Stability against breakup of charges (−1, −2, −2, +5) of masses (5, 1.5, 1.5, 1)

Four point charges move in continuous three-dimensional space, with H = Σ pᵢ²/2mᵢ + Σᵢ<ⱼ qᵢqⱼ/rᵢⱼ and ħ = 1. Particles 1 to 4 have charges −1, −2, −2, +5 and masses 5, 1.5, 1.5, 1. E is the bottom of the spectrum, at zero total momentum, with identical particles symmetric in space. Labels such as 14 name groups of particles. Is there a bound state, and by how much?

All bounds are rounded outwards (lower ones down, upper ones up). Percentages come from the printed numbers and, except the first trial function's, are rounded down.

By the HVZ theorem the continuum starts at the lowest breakup into two fragments. A trial energy proves binding only against lower bounds on those. A fragment with no attraction counts as 0, and a pair with attraction −g/r and ν = 1/mᵢ + 1/mⱼ has −g²/(2ν). Triples are bounded below by a verified local energy (Barta) or by their pairs. Upper bounds come from Gaussians or from their own breakups. Rounded outwards:
14: g = 5, ν = 1.2, energy [−10.417, −10.416]
24, 34: g = 10, ν = 5/3, energy −30
124, 134: [−37.018, −36.941], at least 23% below its pair 24
234: [−48.329, −48.250], at least 60% below its pair 24

The breakups, up to symmetry, are:
fragments | their charges | energy
234 + 1 | +1, −1 | [−48.329, −48.250]
124 + 3 | +2, −2 | [−37.018, −36.941]
12 + 34 | −3, +3 | −30
14 + 23 | +4, −4 | [−10.417, −10.416]
123 + 4 | −5, +5 | 0
The lowest is 234 + 1. If the lowest breakup has oppositely charged fragments, their 1/r tail binds them. Here every breakup is of that type. So the system is bound whatever a trial function gives.

A first trial function is exp(−Σ aᵢⱼrᵢⱼ²), with a₁₄ = 0.30, a₂₄ = a₃₄ = 7.5 and the rest zero. Its kinetic energy is (3/2)Σaν ≈ (3/2)(0.30 × 1.2 + 2 × 7.5 × 5/3) ≈ 38.0. Each ⟨1/r⟩ is √(8/(πΩ)), where Ω is the pair's resistance in a network of conductances aᵢⱼ: Ω₁₂ = Ω₁₃ = 3.467, Ω₁₄ = 3.333, Ω₂₃ = 0.2667, Ω₂₄ = Ω₃₄ = 0.1333. The potential energy is 4 × 0.8570 − 5 × 0.8741 + 4 × 3.090 − 20 × 4.371 ≈ −76.0. The total, about −38.0, is 21% short of −48.329.

Sums of such Gaussians, symmetrized and with every aᵢⱼ locally optimized as a random search adds terms, under a growing cap on their widths, give in ball arithmetic the upper bounds U. Margins are relative, and rounded down.
Gaussians | U | margin below −48.329 | below −48.250 (no proof) | seconds
1 | −44.0 | −8.96% | −8.81% | 0.01
3 | −48.6 | 0.560% | 0.725% | 0.04
8 | −49.9 | 3.25% | 3.41% | 0.2
20 | −50.264 | 4.00% | 4.17% | 0.6
60 | −50.324 | 4.12% | 4.29% | 1.8
200 | −50.327 | 4.13% | 4.30% | 9.9

U first passes −48.329 with three Gaussians. The system is bound, by at least 1.99. A separate splitting of H into triples gives E ≥ −51.64, so the binding energy is at most 3.39.

In the last trial state (⟨1/r⟩ is rounded so as to raise the energy, and ⟨r⟩ is uncertified):
pairs | qᵢqⱼ | ⟨1/r⟩ | ⟨r⟩ | ⟨r⟩ of the pair alone
12, 13 | +2 | 2.7679 | 0.494 | –
14 | −5 | 3.4730 | 0.445 | 0.360
23 | +4 | 3.4871 | 0.378 | –
24, 34 | −10 | 5.4154 | 0.283 | 0.250